Casimir bounds for Mn₉ as a 9-site fragment of the simple cubic lattice

Sites 1, 8, 9 are Mn²⁺ (s = 5/2); sites 2, 4, 5, 6 are Mn⁴⁺ (s = 3/2); sites 3, 7 are Mn³⁺ (s = 2). H = Σ J Sᵢ·Sⱼ over 10 bonds (model values, cm⁻¹):
J = 30 on 2–3, 2–5, 3–6, 4–5, 5–6, 6–7
J = 10 on 7–8
J = 8 on 1–2, 1–4, 4–9
Bound E₀, the lowest of its 1,382,400 energies, by splitting H into solvable pieces.

Bounds, including those in the coupled state's steps, are rounded outwards (lower ones down, upper ones up). Gaps, the slack and its shares come from the printed numbers.

If H is a sum of pieces, E₀ is at least the sum of their lowest eigenvalues. S(A) sums the spins on the sites A, so S(A)² = Σ s(s+1) + 2Σ Sᵢ·Sⱼ. Two such spins of sizes a and b, coupled to c (written a ⊗ b → c), have S(A)·S(B) = [c(c+1) − a(a+1) − b(b+1)]/2.

Minimizing each bond, E₀ ≥ −3×8×(3/2)×(5/2 + 1) − 3×30×(3/2)×(2 + 1) − 3×30×(3/2)×(3/2 + 1) − 10×2×(5/2 + 1) = −938.5. That would need S₂·S(1,3,5) = −5.25 − 4.5 − 3.75 = −13.5, below its minimum −10.5.

A star is a site with some of its neighbours. A linear program shares the couplings among stars:
  8 S₂·S(1,3,5) ≥ −8×(3/2)×(6 + 1) = −84
  8 S₄·S(1,5,9) ≥ −8×(3/2)×(13/2 + 1) = −90
  22 S₅·S(2,4,6) ≥ −22×(3/2)×(9/2 + 1) = −181.5
  8 S₆·S(3,5,7) ≥ −8×(3/2)×(11/2 + 1) = −78
  10 S₃·S(2,6) ≥ −10×2×(3 + 1) = −80
  12 S₆·S(3,7) ≥ −12×(3/2)×(4 + 1) = −90
  10 S₇·S(6,8) ≥ −10×2×(4 + 1) = −100
  12 S₂·S₃ ≥ −12×(3/2)×(2 + 1) = −54
Pairs in several pieces get their full J: 12 + 10 + 8 = 30 on 2–3, 3–6, 6–7; 22 + 8 = 30 on 2–5, 4–5, 5–6. So E₀ ≥ −84 − 90 − 181.5 − 78 − 80 − 90 − 100 − 54 = −757.5. Bicliques such as S(1,5)·S(2,4) gain nothing.

Any state's mean energy bounds E₀ from above. A collinear state with 2, 4, 6, 8 down satisfies every bond and gives −3×90 − 3×67.5 − 50 − 3×30 = −612.5. In a coupled state Sᵢ acts as gᵢS(A) (projection theorem), with g = 1 at first. Joining A to B adds the energy K times the product S(A)·S(B), where K = Σ J gᵢgⱼ over the bonds between them:
  Align S(3,5,7) to 11/2: g = 3/11 for s = 3/2 and 4/11 for s = 2.
  Align S(4,8) to 4: g = 3/8 for s = 3/2 and 5/8 for s = 5/2.
  S(3,5,7) with S₆, 11/2 ⊗ 3/2 → 4: product (20 − 35.75 − 3.75)/2 = −9.75, K = 2×30×(4/11) + 30×(3/11) = 30, energy −292.5; g scales by (35.75 − 9.75)/20 = 13/10 and −3/10.
  S₁ with S(3,5,6,7), 5/2 ⊗ 4 → 13/2: product (48.75 − 8.75 − 20)/2 = 10, K = 0, energy 0; g scales by (8.75 + 10)/48.75 = 5/13 and 8/13.
  S(1,3,5,6,7) with S₂, 13/2 ⊗ 3/2 → 5: product (30 − 48.75 − 3.75)/2 = −11.25, K = 8×(5/13) + 30×(16/55) + 30×(12/55) = 2624/143, energy < −206.43; g scales by (48.75 − 11.25)/30 = 5/4 and −1/4.
  S(1,2,3,5,6,7) with S₉, 5 ⊗ 5/2 → 15/2: product (63.75 − 30 − 8.75)/2 = 12.5, K = 0, energy 0; g scales by (30 + 12.5)/63.75 = 2/3 and 1/3.
  S(1,2,3,5,6,7,9) with S(4,8), 15/2 ⊗ 4 → 7/2: product (15.75 − 63.75 − 20)/2 = −34, K = 8×(25/78)×(3/8) + 30×(2/11)×(3/8) + 10×(8/33)×(5/8) + 8×(1/3)×(3/8) = 2369/429, energy < −187.75.
So E₀ ≤ −292.5 − 206.43 − 187.75 = −686.68, with S = 7/2.

method | certified E₀ | relative gap to −715.09
10 bonds | ≥ −938.50 | 31%
+ 19 stars | ≥ −757.50 | 5.9%
+ 2 bicliques | ≥ −757.50 | 5.9%
+ mixtures of S(A)², S(B)², S(A)·S(B) (1 s) | ≥ −757.50 | 5.9%
SDP, ⟨O†O⟩ ≥ 0 for O linear in the spins (36 moments, <0.1 s) | ≥ −974.35 | 36%
SDP, O quadratic (702 moments, 0.4 s) | ≥ −717.13 | 0.29%
collinear | ≤ −612.50 | 14%
coupled | ≤ −686.68 | 4.0%
matrix-product state (80 multiplets kept, S = 7/2, 1 s) | ≤ −715.09 | 0

Uncertified ⟨Sᵢ·Sⱼ⟩ in the matrix-product state (coupled state in brackets): −3.71 (−4.33) on 1–2, −4.14 (−4.09) on 1–4, −3.77 (−3.27) on 2–3, −2.62 (−2.45) on 2–5, −3.54 (−3.55) on 3–6, −2.74 (−2.32) on 4–5, −3.99 (−4.25) on 4–9, −2.47 (−2.66) on 5–6, −3.46 (−3.55) on 6–7, −6.22 (−5.15) on 7–8. The last split's slack, −715.09 + 757.5 = 42.41, divides among its pieces by how far their means in that state (from unrounded correlations) exceed their minima:
piece | mean | minimum | share
22 S₅·S(2,4,6) | −172.4 | −181.5 | 21%
12 S₂·S₃ | −45.2 | −54 | 21%
10 S₃·S(2,6) | −73.1 | −80 | 16%
12 S₆·S(3,7) | −84.1 | −90 | 14%
8 S₂·S(1,3,5) | −80.8 | −84 | 8%
10 S₇·S(6,8) | −96.8 | −100 | 8%
8 S₄·S(1,5,9) | −86.9 | −90 | 7%
8 S₆·S(3,5,7) | −75.8 | −78 | 5%